The Hartree–Fock weight in the cyclohexadienyl radical, from energy moments

The cyclohexadienyl radical, C₆H₇, has the SMILES C1=C[CH]C=CC1, whose order numbers its heavy atoms. Its heavy atoms are held planar, with these (x, y, z) in Å and their images under x → −x and y → −y: C1 (0, −1.26, 0.53), C2 (0, −1.23, −0.83), C3 (0, 0, −1.55), C6 (0, 0, 1.36), H on C6 (−0.87, 0, 2.05). The other hydrogens lie on the outer bisectors, with C–H = 1.09 Å. π means odd in x. Ĥ is the Coulomb Hamiltonian of 7 π electrons (36 more are frozen) in 7 orbitals: π₁² π₂² π₃² π₄¹ of Hartree–Fock (ROHF) in cc-pVDZ, and the 3 virtual π combinations closest to the STO-3G space. Its rounded integrals define a finite-basis problem, not the continuum one. Energies are in mEh, with totals counted from E(ROHF) = −231.241 Eh. The spin-averaged Fock levels are π₁ −579 (46% on C6), π₂ −424 (23% each on C2 and C4), π₃ −352, π₄ −87 (59% on C3), π₅ 275, π₆ 387 (23% each on C2 and C4) and π₇ 652 (47% on C6). Percentages are uncertified weights of orbitals on atoms and, below, of vectors in excitations i → a of the ROHF determinant (only the largest are listed).

ψ is the lowest of 404 ²B₁ states (in C₂v), with energy E₀. Bound w = |⟨Φ|ψ⟩|², for the ROHF determinant Φ, from its Lanczos coefficients a_k (diagonal) and b_k, which encode its energy moments, and a sharp floor under the second level. Bounds are rounded outwards. Widths are taken from the printed bounds; other table entries, intermediate steps and diagnostics use unrounded values.

As exceptions, (V/D)², the share of the variance and the share of the slack come from the printed numbers.

The second ²B₁ level (51% π₂ → π₄), rounded down, is β = 114. A verified Cholesky factorization of Ĥ − β plus a rank-one term proves that only ψ lies below it (this step needs the whole matrix, and is not timed below). So w is Φ's whole weight below 114. These are the heaviest excitations in ψ, each with the norm V and mean energy D of its part of ĤΦ, and the first-order weight (V/D)² (all uncertified):
excitation | coupling V | energy D | (V/D)² | weight in ψ
π₃ → π₅ | 40 | 369 | 0.012 | 0.025
π₂ → π₆ | 76 | 635 | 0.014 | 0.019
π₂ π₃ → π₅ π₆ | 89 | 1120 | 0.0063 | 0.014
π₃² → π₅² | 78 | 762 | 0.010 | 0.012
π₂ π₃ → π₄ π₅ | 50 | 699 | 0.0051 | 0.0032

Their V² make up 44% of the variance, b₁² = 232.28². With a₁ = 0, Cantelli's inequality gives w ≥ 114²/(114² + 232.28²) ≈ 0.194. Next, a₂ = 950.12, so the Ritz values are 475.06 ∓ √(475.06² + 232.28²) = −53.75 and 1003.87. As E₀ is below the first, averaging (Ĥ − 1003.87)² in Φ gives w ≤ (232.28² + 1003.87²)/1057.62² ≈ 0.950 (Gauss). For the other side, the pivots of the Lanczos matrix minus β start from d₁ = −114, with d₂ = 950.12 − 114 + 232.28²/114 = 1309.4. Closing the chain with a* = β + b₂²/d₂ = 114 + 509.70²/1309.4 = 312.4 makes β an eigenvalue, with the levels −116.9, 114 and 1265.4 (Gauss–Radau) and the lowest eigenvector (1, −0.5031, 0.5973). No spectrum with these moments has less weight below β (Chebyshev–Markov–Stieltjes), so w ≥ 1/(1 + 0.5031² + 0.5973²) ≈ 0.621.

Repeating this for 10 steps (0.9 ms to find a_k and b_k), the lowest levels also enclose E₀ (Lehmann, Ritz). The last column uses the uncertified w = 0.8965:
k | a_k | b_k | d_k | a* | E₀ ≥ | E₀ ≤ | w ≥ | w ≤ | width/(1 − w)
1 | 0 | 232 | −114 | −359 | −473.4 | 0 | 0.194 | 1 | 7.8
2 | 950 | 510 | 1309 | 312 | −116.9 | −53.7 | 0.621 | 0.950 | 3.2
3 | 1428 | 642 | 1116 | 483 | −78.1 | −64.2 | 0.815 | 0.922 | 1.0
4 | 1694 | 831 | 1211 | 685 | −70.6 | −66.5 | 0.873 | 0.912 | 0.38
5 | 1544 | 841 | 859 | 937 | −69.2 | −67.5 | 0.887 | 0.906 | 0.18
6 | 1960 | 879 | 1023 | 869 | −68.61 | −67.98 | 0.8932 | 0.9015 | 0.080
7 | 1714 | 901 | 845 | 1075 | −68.45 | −68.18 | 0.8952 | 0.8994 | 0.041
8 | 1953 | 943 | 878 | 1127 | −68.40 | −68.27 | 0.8961 | 0.8982 | 0.020
9 | 1735 | 810 | 609 | 1191 | −68.376 | −68.332 | 0.89640 | 0.89729 | 0.0086
10 | 1694 | 793 | 503 | 1364 | −68.373 | −68.357 | 0.89647 | 0.89681 | 0.0033

At k = 3, 76% of the slack is in the lower bound, whose spectrum puts 0.13 at 114. The true second level has 0.013, and the heaviest excited levels have 0.013 at 115 (51% π₂ → π₄), 0.012 at 285 (37% π₂ → π₄) and 0.014 at 624 (26% π₂ π₄ → π₅²), uncertified. Lowering β to 23 or −32 would leave w ≥ 0.623 or 0.198. Knowing E₀ = −68.37 would give Eckart's w ≥ 114/182.37 ≈ 0.625, and Gordon's w ≤ 1/(1 + (68.37/232.28)²) ≈ 0.921, and then [0.849, 0.906] at k = 2, [0.886, 0.902] at k = 3 and [0.8935, 0.8985] at k = 4.